The third electron miniband of an InGaAs-based superlattice with five layers in 14 nm

At zero in-plane momentum, an electron's envelope u(z) has H = −(d/dz) p (d/dz) + V, with p = (38.1/m) meV nm² for a relative mass m. These model layers repeat without end:

layer | material | d (nm) | V (meV) | m
1 | In0.52Al0.48As | 0.8 | 520 | 0.075
2 | In0.53Ga0.47As | 5 | 0 | 0.043
3 | InP | 2 | 240 | 0.08
4 | In0.52Al0.48As | 1.2 | 520 | 0.075
5 | In0.53Ga0.47As | 5 | 0 | 0.043

Enclose miniband 3 for all Bloch vectors, in meV.

All bounds are rounded outwards (lower ones down, upper ones up). Widths, gaps and percentages come from the printed bounds.

A free (Neumann) cut lets u jump, so it can only lower the levels. A hard (Dirichlet) one forces u = 0, and can only raise them. Neither leaves any dependence on the Bloch vector. Cutting all five interfaces leaves boxes with levels V + p(jπ/d)², from j = 0 if free and j = 1 if hard. Here p ≈ 508.0, 886.0, 476.3, 508.0, 886.0 and pπ²/d² ≈ 7834, 349.8, 1175, 3482, 349.8. Rounded outwards, the free levels start 0, 0, 240, 349 and the hard ones 350, 350, 1400, 1400.

Cutting through the middles of layers 1 and 4 leaves two wells.

between layers | lowest free levels ≥ | lowest hard levels ≤
1 and 4 | 72.2, 337.2, 608.2 | 137.3, 549.3, 1034.6
4 and 1 | 68.6, 396.4 | 202.9, 831.2

Sorted, these put miniband 3 in [337.2, 549.3] and miniband 4 above 396.4, which doesn't separate them.

Each level is certified by a count. A layer's solution with end values u and w gives ⟨H − E⟩ = a(u² + w²) − 2buw, where q = √(|E − V|/p), a = pq cot qd and b = pq/sin qd (hyperbolic if E < V). Adding these forms gives an exact Schur complement, a cyclic matrix in which neighbouring interfaces couple by −b (the last by +b if u is antiperiodic). So the levels below E number Σ ⌊qd/π⌋, over layers with E > V, plus that matrix's negative pivots (Wittrick–Williams).

By Floquet theory the bottom of miniband 3 is the third periodic level. At E = 357.7, with p and q unrounded in the later columns:

layer | E − V | q | qd | a | b
1 | −162.3 | 0.5652 | 0.452 | 677.701 | 613.865
2 | 357.7 | 0.6354 | 3.177 | 15946.010 | −15955.945
3 | 117.7 | 0.4971 | 0.994 | 153.947 | 282.408
4 | −162.3 | 0.5652 | 0.678 | 486.346 | 392.535
5 | 357.7 | 0.6354 | 3.177 | 15946.010 | −15955.945

From the interface before layer 1, the diagonal is 16623.711, 16623.711, 16099.957, 640.293, 16432.356 and the corner entry 15955.945. These rounded entries have pivots 16624, 16601, 764, 536, 0.77, of the same signs as the exact ones, so the count is 2 + 0 = 2 and the bottom is above 357.7.

The top of miniband 3 is the third antiperiodic level. At E = 440.8:

layer | E − V | q | qd | a | b
1 | −79.2 | 0.3948 | 0.316 | 655.981 | 624.562
2 | 440.8 | 0.7053 | 3.527 | 1541.994 | −1663.825
3 | 200.8 | 0.6493 | 1.299 | 86.298 | 321.058
4 | −79.2 | 0.3948 | 0.474 | 454.549 | 407.899
5 | 440.8 | 0.7053 | 3.527 | 1541.994 | −1663.825

From the interface before layer 1, the diagonal is 2197.975, 2197.975, 1628.292, 540.847, 1996.543 and the corner entry −1663.825. These rounded entries have pivots 2198, 2021, 258, 142, −1.7, of the same signs as the exact ones, so the count is 2 + 1 = 3 and the top is below 440.8.

Bisecting on the same count gives the levels for each choice of cut:

cut at | bottom ≥ | top ≤ | excess over the last row's width | time
every interface | 240 | 1400 | 1298% | –
every barrier | 337.2 | 549.3 | 156% | 0.3 s
middle of layer 1 only | 352 | 486 | 61% | 75 ms on average
middle of layer 2 only | 180 | 447 | 222% | –
middle of layer 3 only | 357 | 467 | 33% | –
middle of layer 4 only | 356.1 | 441.4 | 2.8% | –
middle of layer 5 only | 166 | 480 | 278% | –
no cut | 357.76 | 440.74 | – | 59 ms

The free cut in layer 1 loses about 5.8 at the bottom. Adding γu² just after it and subtracting γu² just before it changes nothing in the uncut crystal, but makes the bound 356.51 at γ = 44, 357.76 at γ = 87 and 352.82 at γ = 170 meV nm. These γ are chosen from the uncut crystal's edge state, as about half, once and twice its p(du/dz)/u ≈ 87.3 there.

With no cut, the bottom is also at most 357.77 and the top at least 440.73, so the width lies in [82.96, 82.98]. Miniband 2 ends in [159.28, 159.29], so the gap below lies in [198.47, 198.49]. Miniband 4 starts in [502.45, 502.46], so the gap above lies in [61.71, 61.73].